Ising model on the tetragonal lattice of chains, with J₁, J₂, J₃′, J₄ and J₅

The infinite tetragonal lattice of chains consists of the integer points (x, y, z), with metric R² = 3x² + 3y² + z². Each site has a spin σ = ±1, and H = Σ J σᵢσⱼ, counting each pair once, with couplings labelled by symmetry class.

class | R² | example | pairs per site
1 | 1 | (0,0,0) to (0,0,1) | 1
2 | 3 | (0,0,0) to (1,0,0) | 2
3′ | 4 | (0,0,0) to (0,0,2), Δz = ±2 | 1
4 | 6 | (0,0,0) to (1,1,0) | 2
5 | 7 | (0,0,0) to (1,0,2), Δz = ±2 | 4

Bound the ground-state energy per site, E₀, for (J₁, J₂, J₃′, J₄, J₅) = (−5, −1, 1, 1, 1), (−12, 7, 10, 12, −7), (6, 1, 1, 1, −1), (−4, −1, 1, −1, 1) and (4, 2, 1, 1, 1).

With spatial averages C = ⟨σᵢσⱼ⟩, the energy per site is E = J₁C₁ + 2J₂C₂ + J₃′C₃′ + 2J₄C₄ + 4J₅C₅. An inequality that holds in every state of a small cluster can be averaged over all the cluster's symmetry images. That makes it a linear constraint on these moments in any configuration, periodic or not. Below, a, b, c, … are the values on a cluster's sites, in order, and brackets give the classes of their pairs. Each step adds a constraint that the last optimum violates, and minimizes E again. The steps were picked from a wider search, with the final certificate known.

For (−5, −1, 1, 1, 1), E = −5C₁ − 2C₂ + C₃′ + 2C₄ + 4C₅. Term by term, E ≥ −14 at the moments (C₁, C₂, C₃′, C₄, C₅) = (1, 1, −1, −1, −1).
On the triangle a (1,0,0), b (0,1,0), c (0,0,2) [ab in class 4; ac, bc in 5], ⟨(a+b+c)²⟩ = 3 + 2C₄ + 4C₅ ≥ 1, as the sum is odd, so L₁ = 1 + C₄ + 2C₅ ≥ 0. It was −2 at the last optimum; now linear programming gives E ≥ −10 at (1, 1, −1, −1, 0).
On the straight row a (0,0,0), b (0,0,1), c (0,0,2) [ab, bc in 1; ac in 3′], (a−b+c)² ≥ 1 gives L₂ = 1 − 2C₁ + C₃′ ≥ 0. It was −2; now E ≥ −8 at (1, 1, 1, −1, 0).
On (0,0,0), (1,0,0), (0,0,2) [ab in 2; ac in 3′; bc in 5], (b+c−a)² ≥ 1 gives L₃ = 1 − C₂ − C₃′ + C₅ ≥ 0. It was −1; now E ≥ −13/2 at (1/2, 1, 0, −1, 0).
On (0,0,0), (1,0,0), (0,1,0) [ab, ac in 2; bc in 4], (b+c−a)² ≥ 1 gives L₄ = 1 − 2C₂ + C₄ ≥ 0. It was −2; now E ≥ −6 at (1, 0, 1, −1, 0).
The certificate is E + 6 = (3/2)L₁ + 2L₂ + L₃ + (1/2)L₄ + (1 − C₁), in which no term is negative. From above, a search of periodic cells suggests σ = −1 only where y ≡ 0 mod 2 (2-site cell). Per cell 0 of 2, 2 of 4, 0 of 2, 4 of 4 and 4 of 8 pairs are antiparallel, which matches the optimum, so E₀ = −6.
Relative to the ordering energy (a uniformly random configuration’s energy minus this one’s), 6, the gap went 133%, 67%, 33%, 8.3%, 0, and dropping one constraint reopens it to 42% (L₁), 67% (L₂), 33% (L₃) or 8.3% (L₄). For general couplings the multipliers are (J₂ + 2J₄ + 2J₅)/2 on L₁, J₃′ + 2J₅ − J₂ − 2J₄ on L₂, 2J₅ − J₂ − 2J₄ on L₃, (2J₄ − J₂ − 2J₅)/2 on L₄ and 2J₂ + 4J₄ − J₁ − 2J₃′ − 4J₅ on (1 − C₁). Varying J₄ alone, the proof holds for 3/4 ≤ J₄ ≤ 3/2. Below 3/4 the structure is beaten by σ = −1 only where z ≡ 0, 1 mod 4 (4-site cell), with moments (0, 1, −1, 1, −1).

For (−12, 7, 10, 12, −7), E = −12C₁ + 14C₂ + 10C₃′ + 24C₄ − 28C₅. With L₁ to L₄, E ≥ −76 at (0, −1, −1, −1, 1).
On the sites of L₁, (a+b−c)² ≥ 1 gives L₅ = 1 + C₄ − 2C₅ ≥ 0. It was −2; now E ≥ −48 at (0, −1, −1, −1, 0).
On the sites of L₄, (a+b+c)² ≥ 1 gives L₆ = 1 + 2C₂ + C₄ ≥ 0. It was −2; now E ≥ −34 at (0, 0, −1, −1, 0).
The certificate is E + 34 = 6L₂ + 14L₅ + 7L₆ + 4(1 + C₃′) + 3(1 + C₄). Take σ = −1 only where 2y + z ≡ 0, 1 mod 4 (4-site cell). Per cell 2 of 4, 4 of 8, 4 of 4, 8 of 8 and 8 of 16 pairs are antiparallel, which matches the optimum, so E₀ = −34.
Relative to the ordering energy, 34, the gap went 124%, 41%, 0, and dropping one constraint reopens it to 35% (L₂), 82% (L₅) or 41% (L₆). As C₂ = (1/2)L₆ − (1/2)(1 + C₄), any configuration within ε of E₀ has −(1/6)ε ≤ C₂ ≤ (1/14)ε.

For (6, 1, 1, 1, −1), E = 6C₁ + 2C₂ + C₃′ + 2C₄ − 4C₅. With L₁ to L₆, E ≥ −11 at (−1, −1, −1, 1, 1).
On the sites of L₂, (a+b+c)² ≥ 1 gives L₇ = 1 + 2C₁ + C₃′ ≥ 0. It was −2; now E ≥ −9 at (−1, −1, 1, 1, 1).
On the sites of L₃, (a+b−c)² ≥ 1 gives L₈ = 1 + C₂ − C₃′ − C₅ ≥ 0. It was −2; now E ≥ −7 at (−1, 0, 1, −1, 0).
The certificate is E + 7 = (3/2)L₅ + (1/2)L₆ + 2L₇ + L₈ + 2(1 + C₁). Take σ = −1 only where y + z ≡ 0 mod 2 (2-site cell). Per cell 2 of 2, 2 of 4, 0 of 2, 4 of 4 and 4 of 8 pairs are antiparallel, which matches the optimum, so E₀ = −7.
Relative to the ordering energy, 7, the gap went 57%, 29%, 0, and dropping one constraint reopens it to 29% (L₅), 57% (L₇) or 29% (L₈). Dropping just L₆ costs nothing. The simpler choice of σ = +1 everywhere has moments (1, 1, 1, 1, 1), so the certificate's nonzero terms are L₆ = 4, L₇ = 4 and 1 + C₁ = 2, and it lies (1/2)·4 + 2·4 + 2·2 = 14 above the lower bound.

For (−4, −1, 1, −1, 1), E = −4C₁ − 2C₂ + C₃′ − 2C₄ + 4C₅. With L₁ to L₈, E ≥ −9 at (0, 1, −1, 1, −1).
The certificate is E + 9 = 2L₂ + L₃ + (1 − C₂) + 2(1 − C₄) + 3(1 + C₅). Take σ = −1 only where z ≡ 0, 1 mod 4 (4-site cell). Per cell 2 of 4, 0 of 8, 4 of 4, 0 of 8 and 16 of 16 pairs are antiparallel, which matches the optimum, so E₀ = −9.
Relative to the ordering energy, 9, dropping one constraint reopens the gap to 44% (L₂) or 22% (L₃). For general couplings the multipliers are −J₁/2 on L₂, (−J₁ − 2J₃′)/2 on L₃, (J₁ − 4J₂ + 2J₃′)/2 on (1 − C₂), −2J₄ on (1 − C₄) and (J₁ + 2J₃′ + 8J₅)/2 on (1 + C₅). Varying J₄ alone, the proof holds for J₄ ≤ 0.

For (4, 2, 1, 1, 1), E = 4C₁ + 4C₂ + C₃′ + 2C₄ + 4C₅. With L₁ to L₈, E ≥ −9 at (−1, −1, 1, 1, −1).
The certificate is E + 9 = 2L₁ + L₇ + 2(1 + C₁) + 4(1 + C₂). Take σ = −1 only where x + y + z ≡ 0 mod 2 (2-site cell). Per cell 2 of 2, 4 of 4, 0 of 2, 0 of 4 and 8 of 8 pairs are antiparallel, which matches the optimum, so E₀ = −9.
Relative to the ordering energy, 9, dropping one constraint reopens the gap to 22% (L₇). Dropping just L₁ costs nothing. The simpler choice of σ = +1 everywhere has moments (1, 1, 1, 1, 1), so the certificate's nonzero terms are L₁ = 4, L₇ = 4, 1 + C₁ = 2 and 1 + C₂ = 2, and it lies 2·4 + 4 + 2·2 + 4·2 = 24 above the lower bound.

The searches whose results were kept took under 0.01 s, with candidate clusters and inequalities already listed.